Temple's bound by hand for the lowest Pᵉ level of charges −3, −1, +7 with masses 8, 1, 20

Particles 1, 2 and 3 have charges −3, −1, +7 and masses 8, 1, 20, and move in continuous space. With ħ = 1,
H = p₁²/16 + p₂²/2 + p₃²/40 − 21/r₁ − 7/r₂ + 3/r₁₂,
where r₁ and r₂ are measured from particle 3 and p₃ = −p₁ − p₂.
The Pᵉ sector has L = 1 and even parity. It has no s orbitals, so its continuum starts at E∞ = −315, the 2p energy of the pair (1, 3), whose reduced mass is 40/7. Enclose its lowest level E₁ with a single exponential, relative to the binding energy B = E∞ − E₁.

Bounds are rounded outwards (lower ones down, upper ones up). Gaps and the final percentages come from the printed numbers.

Removing the recoil. Particle 3's kinetic energy and a share of particle 1's attraction form a hydrogenic problem, with no s wave in this sector, so p₃²/40 − 6/r₁ ≥ −20 × 6²/8. That leaves an atom with a fixed centre:
H ≥ H′ = p₁²/16 + p₂²/2 − 15/r₁ − 7/r₂ + 3/r₁₂ − 90

The next level. Removing the positive term 3/r₁₂ lowers the first levels to −321.125 (2p2p), −317.72222… (2p3p), −316.53125 (2p4p) and −315.98 (2p5p). On 2p2p, 2p3p and 2p4p, r₁₂ has the matrix D ≈ [0.715741, −0.252425, −0.105559; −0.252425, 1.78636, −0.537123; −0.105559, −0.537123, 3.28608], and by Cauchy–Schwarz 1/r₁₂ is at least the operator that is D⁻¹ on them and 0 elsewhere (Bazley's projection). Adding 3D⁻¹ to their energies gives [−316.64427, 0.71140, 0.26022; 0.71140, −315.84308, 0.33001; 0.26022, 0.33001, −315.55601], with eigenvalues −317.0625, −315.9111 and −315.0697. 2p5p and the higher states stay put, so, rounding down, E₂ ≥ −315.98. With no level in between, (H − E₁)(H + 315.98) ≥ 0, which is Temple's E₁ ≥ ⟨H⟩ − σ²/(−315.98 − ⟨H⟩) for a state with ⟨H⟩ < −315.98 and variance σ².

An uncorrelated function. Take φ = A exp(−60r₁ − r₂), with wⱼ = xⱼ + iyⱼ, A = w₁z₂ − z₁w₂ and θᵢ the angle at particle i:
Hφ/φ = −315.525 − 4.9/r₂ + 3/r₁₂ − 3 cos θ₃.
Here ⟨1/r₂⟩ = 0.5, ⟨1/r₁₂⟩ ≈ 0.49986 and ⟨cos θ₃⟩ = 0, so ⟨H⟩ ≈ −315.52500 − 2.45000 + 1.49958 = −316.47542, which rounds up to −316.475. Also ⟨1/r₁₂²⟩ ≈ 0.33306, ⟨1/r₂²⟩ = 1/3, ⟨1/(r₂r₁₂)⟩ ≈ 0.33307, ⟨cos² θ₃⟩ = 0.2 and ⟨cos θ₃/r₁₂⟩ ≈ 0.0027713. The covariances of 1/r₂, 1/r₁₂ and cos θ₃ are
[0.08333, 0.08314, 0; 0.08314, 0.08320, 0.002771; 0, 0.002771, 0.2000].
Weighted by the coefficients in Hφ/φ, the diagonal gives 2.0008 + 0.7488 + 1.8000 and the cross terms −2.4942, so σ² ≈ 2.055. Subtracting 2.055/0.495 gives −320.63 ≤ E₁ ≤ −316.475.

A correlated function. Take φ = A exp(−60r₁ − 0.8r₂ − 0.3r₁₂):
Hφ/φ = −315.386625 − 5.32/r₂ + 3.675/r₁₂ − 2.25 cos θ₁ − 0.24 cos θ₂ − 2.4 cos θ₃.
Here ⟨1/r₂⟩ ≈ 0.549950, ⟨1/r₁₂⟩ ≈ 0.549866, ⟨cos θ₁⟩ ≈ 0.0133289, ⟨cos θ₂⟩ ≈ 0.999665 and ⟨cos θ₃⟩ ≈ 0.00499832, so ⟨H⟩ ≈ −315.386625 − 2.925734 + 2.020758 − 0.029990 − 0.239920 − 0.011996 = −316.573507, which rounds up to −316.573. The covariances of 1/r₂, 1/r₁₂, cos θ₁, cos θ₂ and cos θ₃ are
[0.100779, 0.100549, 0.00335164, −1.81464e-4, −9.07318e-7; 0.100549, 0.100687, −2.41725e-6, −1.81294e-4, 0.00335164; 0.00335164, −2.41725e-6, 0.199986, −6.04314e-6, −0.199877; −1.81464e-4, −1.81294e-4, −6.04314e-6, 1.05964e-6, −6.04879e-6; −9.07318e-7, 0.00335164, −0.199877, −6.04879e-6, 0.200008].
Weighted by the coefficients in Hφ/φ, the diagonal gives 2.852288 + 1.359841 + 1.012429 + 0.00000006 + 1.152046 and the cross terms −6.069364, so σ² ≈ 0.3072. Subtracting 0.3072/0.593 gives −317.092 ≤ E₁ ≤ −316.573.

For scale, a separate calculation with 111 Hylleraas terms gives −316.9321888 ≤ E₁ ≤ −316.9321845, whose upper end gives B ≈ 1.93. These are several choices of exp(−αr₁ − βr₂ + γr₁₂), some tuned on a coarse grid:
choice | α, β, γ | E₁ ≤ | σ² | E₁ ≥ | gap/B
hydrogenic | 60, 10/3, 0 | −315.848 | 26.4 | none, as ⟨H⟩ > −315.98 | –
tuned for ⟨H⟩ at γ = 0 | 60, 2, 0 | −316.9033 | 6.847 | −324.32 | 3.8
tuned for Temple at γ = 0 | 60, 1, 0 | −316.475 | 2.055 | −320.63 | 2.2
tuned for ⟨H⟩ | 60, 1.6, −0.35 | −316.928 | 0.829 | −317.803 | 0.45
tuned for Temple | 60, 0.8, −0.3 | −316.573 | 0.3072 | −317.092 | 0.27
exact cusps | 60, 10/3, 4/3 | −316.616 | 79.7 | −442 | 65

One more term, ψ = (1 + t f) A exp(−60r₁ − 0.8r₂ − 0.3r₁₂), with t chosen for the lower bound:
f | t | E₁ ≤ | σ² | E₁ ≥ | gap/B
r₁₂ | −0.013 | −316.584 | 0.304 | −317.088 | 0.26
The table leaves out f = r₁₂², r₁r₂ cos θ₃, (r₁ − r₂)², r₁r₂, r₁, r₂, r₂² and (r₁₂ − r₂), each of which removes under 3% of the lower bound's error. For f = r₁₂, in Lehmann's form, E₁ ≥ −315.98 + ‖(H + 315.98)ψ‖²/⟨ψ|H + 315.98|ψ⟩ ≈ −315.98 − (0.6595 + 2.371t + 13.81t²)/(0.5935 + 1.836t + 1.157t²), which at t = −0.013 is at least −317.088.

Measured from −316.9321845, that function's upper bound is 18% of B higher and its lower bound 8.1% lower, against 220% without repulsion. Bazley's small matrix itself gives E₁ ≥ −317.063, which is 6.8% lower, and so beats every Temple bound from these one- and two-term functions.